Cutting an 11-site piece of the triangular lattice into fragments: lower bounds in the extended Hubbard model

The sites, with one orbital each, lie on a triangular grid:

   1   2   3
 4       5   6   7
   8   9      10
        11

The 14 nearest-neighbour bonds are 1–2–3, 5–6–7, 8–9, 1–4, 2–5, 3–5, 3–6, 4–8, 5–9, 6–10, 7–10 and 9–11. The Hamiltonian is H = −t Σ hᵢⱼ + U Σ nᵢ↑nᵢ↓ + V Σ (nᵢ − 1)(nⱼ − 1), where hᵢⱼ = Σσ (c†ᵢσ cⱼσ + h.c.) hops along a bond. Here t = −1, U = 8 and V = 3 on the bonds, so energies are in units of |t|.

We bound E₀, the lowest energy of this finite lattice model with 10 electrons, using interacting pieces of at most five sites.

Bounds are rounded outwards (lower ones down, upper ones up, after a tiny safety margin that can shift even round values). Gaps and percentages come from the printed numbers.

From above, the best determinant found, which breaks spin symmetry with |n↑ − n↓| up to 0.92, gives −6.502 and a Lanczos vector of spin 0 over 213,444 determinants gives E₀ ≤ −7.711, with a hopping energy of −10.8. For a lower bound, put xᵢ = nᵢ − 1 and qᵢ = xᵢ²/2. Since Σxᵢ = −1, the on-site terms equal 8Σqᵢ − 4, and any multiple μ(Σxᵢ + 1) can be subtracted. If H is cut into pieces, E₀ is at least the sum of their lowest eigenvalues, each taken over all electron numbers N and spins S (Anderson's bound).

Start with the bonds. Each term is shared equally among those of the 14 pieces that contain it. Here μ = −5.4, which leaves a constant of 1.4. Like pieces share a row.

piece | how many | N, S | energy ≥
h₁₂ + 4q₁ + (8/3)q₂ + 2.7x₁ + 1.8x₂ + 3x₁x₂ | 2 | 2, 0 | −2.007
h₁₄ + 4(q₁ + q₄) + 2.7(x₁ + x₄) + 3x₁x₄ | 3 | 1, 1/2 | −1.701
h₂₃ + (8/3)(q₂ + q₃) + 1.8(x₂ + x₃) + 3x₂x₃ | 1 | 2, 0 | −2.174
h₂₅ + (8/3)q₂ + 2q₅ + 1.8x₂ + 1.35x₅ + 3x₂x₅ | 4 | 2, 0 | −2.429
h₅₆ + 2(q₅ + q₆) + 1.35(x₅ + x₆) + 3x₅x₆ | 1 | 2, 0 | −2.562
h₆₇ + 2q₆ + 4q₇ + 1.35x₆ + 2.7x₇ + 3x₆x₇ | 2 | 2, 0 | −2.413
h₉,₁₁ + (8/3)q₉ + 8q₁₁ + 1.8x₉ + 5.4x₁₁ + 3x₉x₁₁ | 1 | 2, 0 | −2.260

So E₀ ≥ 1.4 − 2×2.007 − 3×1.701 − 2.174 − 4×2.429 − 2.562 − 2×2.413 − 2.260 = −29.255. The pieces' ground states disagree: ⟨q₇⟩ is 0.250 in {7, 10} but 0.328 in {6, 7} (the symmetry-averaged trial state has 0.100). Moving a little of a term to the piece where it contributes the higher energy raises the sum.

The next table tunes the shares, then adds a free-electron piece that spans the whole graph (its minimum is −Σ|one-electron levels|), and then lets overlapping pieces trade terms Sᵢ·Sⱼ, xᵢxⱼ and longer hops that cancel in the sum. Each entry has its own tuned μ. A piece that lies inside a larger one is dropped. A linking piece is a bond that those rings miss, with its neighbours if that makes at most six.

pieces | how many | sites in each | equal | tuned | free piece | trades | gap/hopping energy | seconds
bonds | 14 | 2 | −28.86 | −27.25 | −16.25 | −16.25 | 79% | 0.9
stars (a site and its neighbours) | 7 | 3–5 | −11.79 | −9.40 | −9.40 | −9.33 | 15% | 2.5
connected triples | 20 | 3 | −17.40 | −12.38 | −11.46 | −11.18 | 32% | 4.5
connected sets of four | 31 | 4 | −16.72 | −9.70 | −9.70 | −9.55 | 17% | 26
fused triangles (joined in pairs where they share a bond) with linking pieces | 6 | 3–5 | −12.24 | −9.75 | −9.69 | −9.55 | 17% | 2.5

For the stars, the three steps remove 59%, 0% and 2% of the equal shares' gap.

Here is a whole certificate on the stars, with the shares from the column “tuned” rounded. Here μ = −2.35, which leaves a constant of −1.65. A piece's slack is its mean in the trial state less its bound.

piece | copies | N, S | energy ≥ | slack
0.5h₁₂ + 0.45h₂₃ + 0.35h₂₅ + 0.1h₃₅ + 1.55q₁ + 5.35q₂ + 1.15q₃ + 0.55q₅ + 0.45x₁ + 1.2x₂ + 0.4x₃ + 0.2x₅ + 1.7x₁x₂ + 1.3x₂x₃ + 1.35x₂x₅ + 0.25x₃x₅ | 1 | 4, 0 | −0.816 | 0.219
0.5h₁₂ + 0.4h₁₄ + 4.9q₁ + 0.95(q₂ + q₄) + 1.3x₁ + 0.45x₂ + 0.4x₄ + 1.3x₁x₂ + 1.35x₁x₄ | 1 | 2, 0 | −0.730 | 0.209
0.6h₁₄ + 0.7h₄₈ + 1.55q₁ + 6.45q₄ + 2.3q₈ + 0.6x₁ + 1.7x₄ + 0.85x₈ + 1.65x₁x₄ + 2.1x₄x₈ | 1 | 2, 0 | −0.961 | 0.244
0.55h₂₃ + 0.65(h₂₅ + h₅₆) + 0.85h₃₅ + 0.5h₃₆ + 0.35h₅₉ + 1.7q₂ + 5.5q₃ + 5.8q₅ + 1.6q₆ + 0.4q₉ + 0.7x₂ + 1.7x₃ + 1.65x₅ + 0.65x₆ + 0.05x₉ + 1.7(x₂x₃ + x₅x₆) + 1.65x₂x₅ + 2.65x₃x₅ + 1.75x₃x₆ + 1.3x₅x₉ | 1 | 6, 0 | −1.877 | 0.549
0.05h₃₅ + 0.5h₃₆ + 0.35h₅₆ + h₆₇ + h₆,₁₀ + h₇,₁₀ + 1.35q₃ + 0.6q₅ + 6.4q₆ + 8(q₇ + q₁₀) + 0.25x₃ + 1.7x₆ + 2.35(x₇ + x₁₀) + 0.1x₃x₅ + 1.25x₃x₆ + 1.3x₅x₆ + 3(x₆x₇ + x₆x₁₀ + x₇x₁₀) | 1 | 5, 1/2 | −1.619 | 0.150
0.3h₄₈ + 0.2h₈₉ + 0.6q₄ + 3.65q₈ + 0.4q₉ + 0.25x₄ + 0.7x₈ + 0.15x₉ + 0.9x₄x₈ + 1.05x₈x₉ | 1 | 2, 0 | −0.350 | 0.105
0.65h₅₉ + 0.8h₈₉ + h₉,₁₁ + 1.05q₅ + 2.05q₈ + 7.2q₉ + 8q₁₁ + 0.5x₅ + 0.8x₈ + 2.15x₉ + 2.35x₁₁ + 1.7x₅x₉ + 1.95x₈x₉ + 3x₉x₁₁ | 1 | 2, 0 | −1.510 | 0.326

So E₀ ≥ −1.65 − 0.816 − 0.730 − 0.961 − 1.877 − 1.619 − 0.350 − 1.510 = −9.513. The slacks add up to 1.802, which is this certificate's gap, and 30% of that lies in the piece on {2, 3, 5, 6, 9}. The best entry in the table of all the cuts gives −9.33 ≤ E₀ ≤ −7.711.